Envelope bounds from Coulomb and oscillator tangents

(a) A particle in two dimensions has H = −∇² + V with V = ln(r + 1) + √(r² + 1)/2 (ħ²/2m = 1). E(n, ℓ) is the level with n radial nodes and angular momentum ℓ. Enclose E(0, 0), E(0, 1) and E(0, 2).
(b) As in (a), with V = ln(r + 1) + 2√(r² + 1).
(c) As in (a), with V = ln(r + 1) + 8√(r² + 1).

Bounds are rounded outwards (lower ones down, upper ones up). Percentage gaps come from the rounded numbers as printed.

(a) Here V′ = 1/(r + 1) + r/(2√(r² + 1)), and
  (r²V′)′ = r(r + 2)/(r + 1)² + r²(2r² + 3)/(2(r² + 1)^(3/2)) ≥ 0
  (V′/r)′ = −(2r + 1)/(r²(r + 1)²) − r/(2(r² + 1)^(3/2)) ≤ 0
So V is convex in −1/r and concave in r². It lies above each tangent A − Z/r, with levels A − Z²/(2n + 2ℓ + 1)², and below each tangent B + ω²r², with levels B + ω(4n + 2ℓ + 2).

E(0, 0). The best Coulomb contact solves r³V′ = 1/2, near r = 0.833. At r = 3/4, Z = r²V′ = 549/1120 and A = V + rV′ = 179/140 + ln(7/4), so E ≥ 179/140 + ln(7/4) − (549/1120)² > 1.59. For the oscillator r³V′ = 2 near 1.34. At r = 3/2, ω² = V′/(2r) = 2/15 + √13/26 and B = V − rV′/2 = −3/10 + 17√13/104 + ln(5/2), so E ≤ −3/10 + 17√13/104 + ln(5/2) + 2√(2/15 + √13/26) < 2.25.

E(0, 1). The best Coulomb contact solves r³V′ = 9/2, near r = 1.78. At r = 5/3, Z = r²V′ = 25/24 + 125√34/612 and A = V + rV′ = 5/8 + 59√34/204 + ln(8/3), so E ≥ 5/8 + 59√34/204 + ln(8/3) − (25/72 + 125√34/1836)² > 2.73. For the oscillator r³V′ = 8 near 2.18. At r = 2, ω² = V′/(2r) = 1/12 + √5/20 and B = V − rV′/2 = −1/3 + 3√5/10 + ln 3, so E ≤ −1/3 + 3√5/10 + ln 3 + 4√(1/12 + √5/20) < 3.21.

E(0, 2). The best Coulomb contact solves r³V′ = 25/2, near r = 2.56. At r = 5/2, Z = r²V′ = 25/14 + 125√29/232 and A = V + rV′ = 5/7 + 27√29/58 + ln(7/2), so E ≥ 5/7 + 27√29/58 + ln(7/2) − (5/14 + 25√29/232)² > 3.59. For the oscillator r³V′ = 18 near 2.91. At r = 3, ω² = V′/(2r) = 1/24 + √10/40 and B = V − rV′/2 = −3/8 + 11√10/40 + ln 4, so E ≤ −3/8 + 11√10/40 + ln 4 + 6√(1/24 + √10/40) < 3.97.

The bounds, and their gap as a share of the state's kinetic energy, are
level | lower | upper | numerical (uncertified) | kinetic energy (uncertified) | gap
E(0, 0) | 1.59 | 2.25 | 2.091 | 0.503 | 131%
E(0, 1) | 2.73 | 3.21 | 3.070 | 0.798 | 60%
E(0, 2) | 3.59 | 3.97 | 3.853 | 1.03 | 37%

(b) Here V′ = 1/(r + 1) + 2r/√(r² + 1), and
  (r²V′)′ = r(r + 2)/(r + 1)² + 2r²(2r² + 3)/(r² + 1)^(3/2) ≥ 0
  (V′/r)′ = −(2r + 1)/(r²(r + 1)²) − 2r/(r² + 1)^(3/2) ≤ 0
So V is convex in −1/r and concave in r².

E(0, 0). The best Coulomb contact solves r³V′ = 1/2, near r = 0.664. At r = 2/3, Z = r²V′ = 4/15 + 16√13/117 and A = V + rV′ = 2/5 + 34√13/39 + ln(5/3), so E ≥ 2/5 + 34√13/39 + ln(5/3) − (4/15 + 16√13/117)² > 3.47. For the oscillator r³V′ = 2 near 1.01. At r = 1, ω² = V′/(2r) = 1/4 + √2/2 and B = V − rV′/2 = −1/4 + 3√2/2 + ln 2, so E ≤ −1/4 + 3√2/2 + ln 2 + 2√(1/4 + √2/2) < 4.53.

E(0, 1). The best Coulomb contact solves r³V′ = 9/2, near r = 1.31. At r = 4/3, Z = r²V′ = 1136/315 and A = V + rV′ = 634/105 + ln(7/3), so E ≥ 634/105 + ln(7/3) − (1136/945)² > 5.44. For the oscillator r³V′ = 8 near 1.57. At r = 3/2, ω² = V′/(2r) = 2/15 + 2√13/13 and B = V − rV′/2 = −3/10 + 17√13/26 + ln(5/2), so E ≤ −3/10 + 17√13/26 + ln(5/2) + 4√(2/15 + 2√13/13) < 6.30.

E(0, 2). The best Coulomb contact solves r³V′ = 25/2, near r = 1.81. At r = 7/4, Z = r²V′ = 49/44 + 343√65/520 and A = V + rV′ = 7/11 + 57√65/65 + ln(11/4), so E ≥ 7/11 + 57√65/65 + ln(11/4) − (49/220 + 343√65/2600)² > 7.06. For the oscillator r³V′ = 18 near 2.04. At r = 2, ω² = V′/(2r) = 1/12 + √5/5 and B = V − rV′/2 = −1/3 + 6√5/5 + ln 3, so E ≤ −1/3 + 6√5/5 + ln 3 + 6√(1/12 + √5/5) < 7.82.

The bounds, and their gap as a share of the state's kinetic energy, are
level | lower | upper | numerical (uncertified) | kinetic energy (uncertified) | gap
E(0, 0) | 3.47 | 4.53 | 4.348 | 0.893 | 119%
E(0, 1) | 5.44 | 6.30 | 6.114 | 1.55 | 55%
E(0, 2) | 7.06 | 7.82 | 7.646 | 2.09 | 36%

(c) Here V′ = 1/(r + 1) + 8r/√(r² + 1), and
  (r²V′)′ = r(r + 2)/(r + 1)² + 8r²(2r² + 3)/(r² + 1)^(3/2) ≥ 0
  (V′/r)′ = −(2r + 1)/(r²(r + 1)²) − 8r/(r² + 1)^(3/2) ≤ 0
So V is convex in −1/r and concave in r².

E(0, 0). The best Coulomb contact solves r³V′ = 1/2, near r = 0.492. At r = 1/2, Z = r²V′ = 1/6 + 2√5/5 and A = V + rV′ = 1/3 + 24√5/5 + ln(3/2), so E ≥ 1/3 + 24√5/5 + ln(3/2) − (1/6 + 2√5/5)² > 10.34. For the oscillator r³V′ = 2 near 0.724. At r = 2/3, ω² = V′/(2r) = 9/20 + 12√13/13 and B = V − rV′/2 = −1/5 + 88√13/39 + ln(5/3), so E ≤ −1/5 + 88√13/39 + ln(5/3) + 2√(9/20 + 12√13/13) < 12.34.

E(0, 1). The best Coulomb contact solves r³V′ = 9/2, near r = 0.913. At r = 7/8, Z = r²V′ = 49/120 + 343√113/904 and A = V + rV′ = 7/15 + 162√113/113 + ln(15/8), so E ≥ 7/15 + 162√113/113 + ln(15/8) − (49/360 + 343√113/2712)² > 14.14. For the oscillator r³V′ = 8 near 1.08. At r = 1, ω² = V′/(2r) = 1/4 + 2√2 and B = V − rV′/2 = −1/4 + 6√2 + ln 2, so E ≤ −1/4 + 6√2 + ln 2 + 4√(1/4 + 2√2) < 15.95.

E(0, 2). The best Coulomb contact solves r³V′ = 25/2, near r = 1.23. At r = 5/4, Z = r²V′ = 25/36 + 125√41/82 and A = V + rV′ = 5/9 + 132√41/41 + ln(9/4), so E ≥ 5/9 + 132√41/41 + ln(9/4) − (5/36 + 25√41/82)² > 17.60. For the oscillator r³V′ = 18 near 1.38. At r = 4/3, ω² = V′/(2r) = 717/280 and B = V − rV′/2 = 922/105 + ln(7/3), so E ≤ 922/105 + ln(7/3) + 6√(717/280) < 19.23.

The bounds, and their gap as a share of the state's kinetic energy, are
level | lower | upper | numerical (uncertified) | kinetic energy (uncertified) | gap
E(0, 0) | 10.34 | 12.34 | 12.128 | 1.79 | 112%
E(0, 1) | 14.14 | 15.95 | 15.686 | 3.28 | 55%
E(0, 2) | 17.60 | 19.23 | 18.950 | 4.59 | 36%